The best shape of cluster for the pair-hopping model on the cubic lattice of linked octahedra at n = 3/2

Spin-½ electrons move on an infinite three-dimensional lattice with sites A, B, C, D, E and F in each cell. Each cell's bonds, with the far end's cell offset in brackets, are of two types:
  α: A–B, A–C, A–E, A–F, B–C, B–D, B–F, C–D, C–E, D–E, D–F, E–F
  β: A–D(1,0,0), B–E(0,1,0), C–F(0,0,1)
Each site has five bonds.

  H = Σ_bonds [−t T_ij − W P_ij] + Σ_sites U d_i,

with T_ij = Σ_σ (c†_iσ c_jσ + h.c.), n_i = n_i↑ + n_i↓, d_i = n_i↑ n_i↓ and P_ij = c†_i↑ c†_i↓ c_j↓ c_j↑ + h.c. Here t = 1, W = 0.5 and U = −2. There are n = 3/2 electrons per site, or 9 per cell, and e is the ground-state energy per site.

Which of these clusters of five sites gives the highest lower bound on e? Sites are named by position, so B100 is site B of cell (1,0,0).
  (a) A000 A100 B100 D100 D200
  (b) A000 B000 A010 E010 D100
  (c) A000 B000 D000 E010 D100
  (d) A000 B000 D000 A010 E010
  (e) A000 B000 C000 F001 E010
  (f) A000 B000 C000 A001 F001
  (g) A000 B000 D000 E000 E010
  (h) A000 B000 C000 D000 D100
  (i) A000 B000 C000 D000 F001

Bounds are rounded outwards (lower ones down, upper ones up), and a tiny safety margin can shift even round values. Gaps come from the printed numbers.

Averaging a ground state over the lattice's symmetries keeps its energy and gives equivalent terms equal means. All sites are equivalent. So if a cluster operator h has the same total coefficient, for each type of term, as one cell of H − μ Σ n_i, then 6e − 9μ = ⟨h⟩, which is at least the lowest level λ of h over all sectors of particle number and Sᶻ. Each bound has its own best μ, and a cluster's means refer to a mixture of the lowest states of h with the right density. A cell has twelve α bonds and three β bonds, so with the sites numbered as listed, equal weights are:
cluster | bonds | shape | weight of a bond (α, β) | of a site
(a) | α 23 34, β 14 25 | path | 6, 3/2 | 6/5
(b) | α 12 34, β 15 24 | path | 6, 3/2 | 6/5
(c) | α 12 23, β 15 24 | tree | 6, 3/2 | 6/5
(d) | α 12 23 45, β 25 | tree | 4, 3 | 6/5
(e) | α 12 13 23, β 25 34 | triangle, two dangling sites | 4, 3/2 | 6/5
(f) | α 12 13 23 45, β 35 | triangle, two dangling sites | 3, 3 | 6/5
(g) | α 12 14 23 34, β 25 | 4-ring, one dangling site | 3, 3 | 6/5
(h) | α 12 13 23 24 34, β 15 | two triangles, one dangling site | 12/5, 3 | 6/5
(i) | α 12 13 23 24 34, β 35 | two triangles, one dangling site | 12/5, 3 | 6/5

Upper bounds come from trial states. Uncorrelated sites, filled at random so as to minimize just the on-site terms, have energy −1.5. A BCS state (on-site pair amplitudes up to 0.31) gives e ≤ −2.5621. Separate rods holding 13/15 of the bonds, in matrix-product states of bond dimension 50, give e ≤ −2.4882. A gap is the distance from a lower bound to −2.5621, relative to the energy −1.5 + 2.5621 = 1.0621 gained over the uncorrelated sites.

Each bound is at its best μ. N lists the particle numbers in one optimal mixture, with uncertified probabilities.
cluster | equal weights | optimized weights | gap | N | seconds
(a) | −4.5376 | −3.7505 | 112% | 6 (0.133), 7 (0.234), 8 (0.633) | 0.2
(b) | −4.2753 | −3.8242 | 119% | 6 (0.177), 7 (0.147), 8 (0.676) | 0.2
(c) | −4.5289 | −3.7217 | 109% | 6 (0.13), 7 (0.24), 8 (0.63) | 0.3
(d) | −3.9823 | −3.7058 | 108% | 6 (0.20), 7 (0.10), 8 (0.70) | 0.2
(e) | −3.5464 | −3.0289 | 44% | 6 (0.235), 7 (0.030), 8 (0.735) | 0.2
(f) | −3.3860 | −3.0665 | 47% | 6 (0.18), 7 (0.14), 8 (0.68) | 0.3
(g) | −3.6968 | −3.5792 | 96% | 6 (0.165), 7 (0.169), 8 (0.666) | 0.2
(h) | −3.1833 | −2.9977 | 41% | 6 (0.234), 7 (0.032), 8 (0.734) | 0.2
(i) | −3.2441 | −2.9969 | 41% | 6 (0.25), 8 (0.75) | 0.2

Cluster (i) is best after optimization, while with equal weights (h) is best. Here a cluster with more bonds always gives the better optimized bound. Reweighting helps (c) most, by 0.8072.

The weights of (b), at μ = 3.18, round to
  h = −8.77 T_12 − 3.23 T_34 − 0.98 T_15 − 2.02 T_24 − 2.11 P_12 − 3.89 P_34 − 0.73 P_15 − 0.77 P_24 − 5.64 d_1 − 8.57 d_2 + 3.11 d_3 − 1.57 d_4 + 0.67 d_5 − 4.93 n_1 − 3.84 n_2 − 5.46 n_3 − 4.16 n_4 − 0.69 n_5.
With 0, 1, 2, … electrons the lowest levels are about 0.00, −13.45, −31.91, −40.02, −49.74, −50.59, −51.557, −51.564, −51.568, −50.41, −50.16. The proved minimum gives e ≥ [−51.5676 + 3.18 × 9]/6 = −3.8246. A separate certificate, not shown, has less rounded coefficients, and its own minimum over all particle numbers gives −3.8242.

For (i), at μ = 1.36, h is the sum over rows of the coefficient times the average of the operators.
operators | equal share | mean at equal shares (uncertified) | optimized coefficient, rounded
T_ij on α bonds, total −12:
  T_12, T_24 | 2/5 | 0.37 | −3.37
  T_13, T_34 | 2/5 | 0.77 | −4.76
  T_23 | 1/5 | 0.28 | −3.87
d_i, total −12:
  d_1, d_4 | 2/5 | 0.75 | −1.24
  d_2 | 1/5 | 0.73 | 1.11
  d_3 | 1/5 | 0.34 | −11.55
  d_5 | 1/5 | 0.70 | −0.32
P_ij on α bonds, total −6:
  P_12, P_24 | 2/5 | 0.19 | −0.76
  P_13, P_34 | 2/5 | 0.27 | −2.88
  P_23 | 1/5 | 0.27 | −2.36
n_i, total −8.16:
  n_1, n_4 | 2/5 | 1.66 | −2.07
  n_2 | 1/5 | 1.57 | −3.86
  n_3 | 1/5 | 0.99 | −0.7
  n_5 | 1/5 | 1.61 | −1.53
The terms that leave no choice add −3 T_35 − 1.5 P_35.
The levels are about 0.00, −8.90, −21.90, −24.47, −27.61, −28.58, −30.221, −29.75, −30.222, −28.58, −28.32. The proved minimum gives e ≥ [−30.2217 + 1.36 × 9]/6 ≥ −2.9970. A separate certificate with less rounded coefficients gives −2.9969. Equal weights let ⟨n_1⟩ exceed ⟨n_3⟩ by 0.67, and the optimum brings both to about 1.50.

The gap 0.4348 of (i) splits among the terms of H by the difference of their uncertified means:
term | coefficient per site | mean in the bound | in the best trial state | part of the gap
T_ij on α bonds | −2 | 0.46403 | 0.34967 | 0.2287
T_ij on β bonds | −0.5 | 0.86992 | 0.55397 | 0.1580
d_i | −2 | 0.65366 | 0.65938 | −0.0114
P_ij on α bonds | −1 | 0.25182 | 0.20904 | 0.0428
P_ij on β bonds | −0.25 | 0.29893 | 0.23212 | 0.0167

Two shapes can share H, each adding its own λ. Pairing (i) with (h) gives −2.9955, and pairing it with (a), (b), (c), (d), (e), (f) or (g) gains nothing at this precision.

Result: −2.9955 ≤ e ≤ −2.5621, a gap of 41%. The lower bound comes from pairing (i) with (h), by a separate certificate that is not shown.

With U and W set to zero, the optimized bounds become (a) −2.3878, (b) −2.4141, (c) −2.3645, (d) −2.3406, (e) −1.5001, (f) −1.5001, (g) −2.2381, (h) −1.5001 and (i) −1.5001, so now (e), (f), (h) and (i) tie for best.